Euler–Rayleigh sums for a confined well in two dimensions

(a) A particle in two dimensions is kept in r < 1, with ∂ψ/∂n = −2ψ at r = 1. It has H = p² − λv, with ħ = 1 and v = r. Enclose the coupling λ₁ above which it has a negative level with angular momentum ℓ = 1. Also bound the next such coupling λ₂ with the same symmetry.
(b) As in (a), with v = r⁴.

Bounds are rounded outwards (lower ones down, upper ones up). Gaps and percentages come from the rounded numbers as printed.

(a) Writing ψ = re^(iθ)f(r) makes f a radial function in 4 dimensions, with ∇²f = f″ + 3f′/r and weight r³. The wall sets f′(1) = −3f(1). The regular solution of −∇²f = λvf is Σ(−λ)ᵏfₖ, with f₀ = 1, and each rⁿ in vfₖ puts rⁿ⁺²/((n + 2)(n + 4)) into fₖ₊₁. With cₖ = fₖ(1) + fₖ′(1)/3, Σ(−λ)ᵏcₖ is entire of order ½ and equals Π(1 − λ/λⱼ). Newton's identities give sₖ = Σλⱼ⁻ᵏ, and sₖ^(−1/k) < λ₁ < sₖ₋₁/sₖ.

Order 1:
  f₁ = r³/15
  c₁ = 2/15
  s₁ = c₁ = 2/15
so λ₁ ≥ 7.5.

Order 2:
  f₂ = r⁶/720
  c₂ = 1/240
  s₂ = c₁s₁ − 2c₂ = 4/225 − 1/120 = 17/1800
so λ₁ ≥ 10.28 and λ₁ ≤ 14.12.

Order 3:
  f₃ = r⁹/71280
  c₃ = 1/17820
  s₃ = c₁s₂ − c₂s₁ + 3c₃ = 17/13500 − 1/1800 + 1/5940 = 259/297000
so λ₁ ≥ 10.466 and λ₁ ≤ 10.831.

Order 4:
  f₄ = r¹²/11975040
  c₄ = 1/2395008
  s₄ = c₁s₃ − c₂s₂ + c₃s₁ − 4c₄ = 259/2227500 − 17/432000 + 1/133650 − 1/598752 = 41281/498960000
so λ₁ ≥ 10.4852 and λ₁ ≤ 10.5405.

So 10.4852 ≤ λ₁ ≤ 10.5405, a gap of 0.53% of λ₁ itself. Numerically (uncertified) λ₁ ≈ 10.48795. On the same scale the lower bounds 7.5000, 10.2800, 10.4660 and 10.4852 miss it by 28%, 2.0%, 0.21% and 0.026%, and the upper bounds 14.1200, 10.8310 and 10.5405 by 35%, 3.3% and 0.50%.

Removing the first term from s₂, which works best, gives λ₂ ≥ (17/1800 − 1/10.5405²)^(−1/2) ≥ 47.4, against about 58.9 (uncertified).

(b) Order 1:
  f₁ = r⁶/48
  c₁ = 1/16
  s₁ = c₁ = 1/16
so λ₁ ≥ 16.

Order 2:
  f₂ = r¹²/8064
  c₂ = 5/8064
  s₂ = c₁s₁ − 2c₂ = 1/256 − 5/4032 = 43/16128
so λ₁ ≥ 19.36 and λ₁ ≤ 23.45.

Order 3:
  f₃ = r¹⁸/2903040
  c₃ = 1/414720
  s₃ = c₁s₂ − c₂s₁ + 3c₃ = 43/258048 − 5/129024 + 1/138240 = 523/3870720
so λ₁ ≥ 19.4878 and λ₁ ≤ 19.7324.

So 19.4878 ≤ λ₁ ≤ 19.7324, a gap of 1.3% of λ₁ itself. Numerically (uncertified) λ₁ ≈ 19.49613. On the same scale the lower bounds 16.0000, 19.3600 and 19.4878 miss it by 18%, 0.70% and 0.043%, and the upper bounds 23.4500 and 19.7324 by 20% and 1.2%.

Removing the first term from s₂, which works best, gives λ₂ ≥ (43/16128 − 1/19.7324²)^(−1/2) ≥ 101, against about 182.5 (uncertified).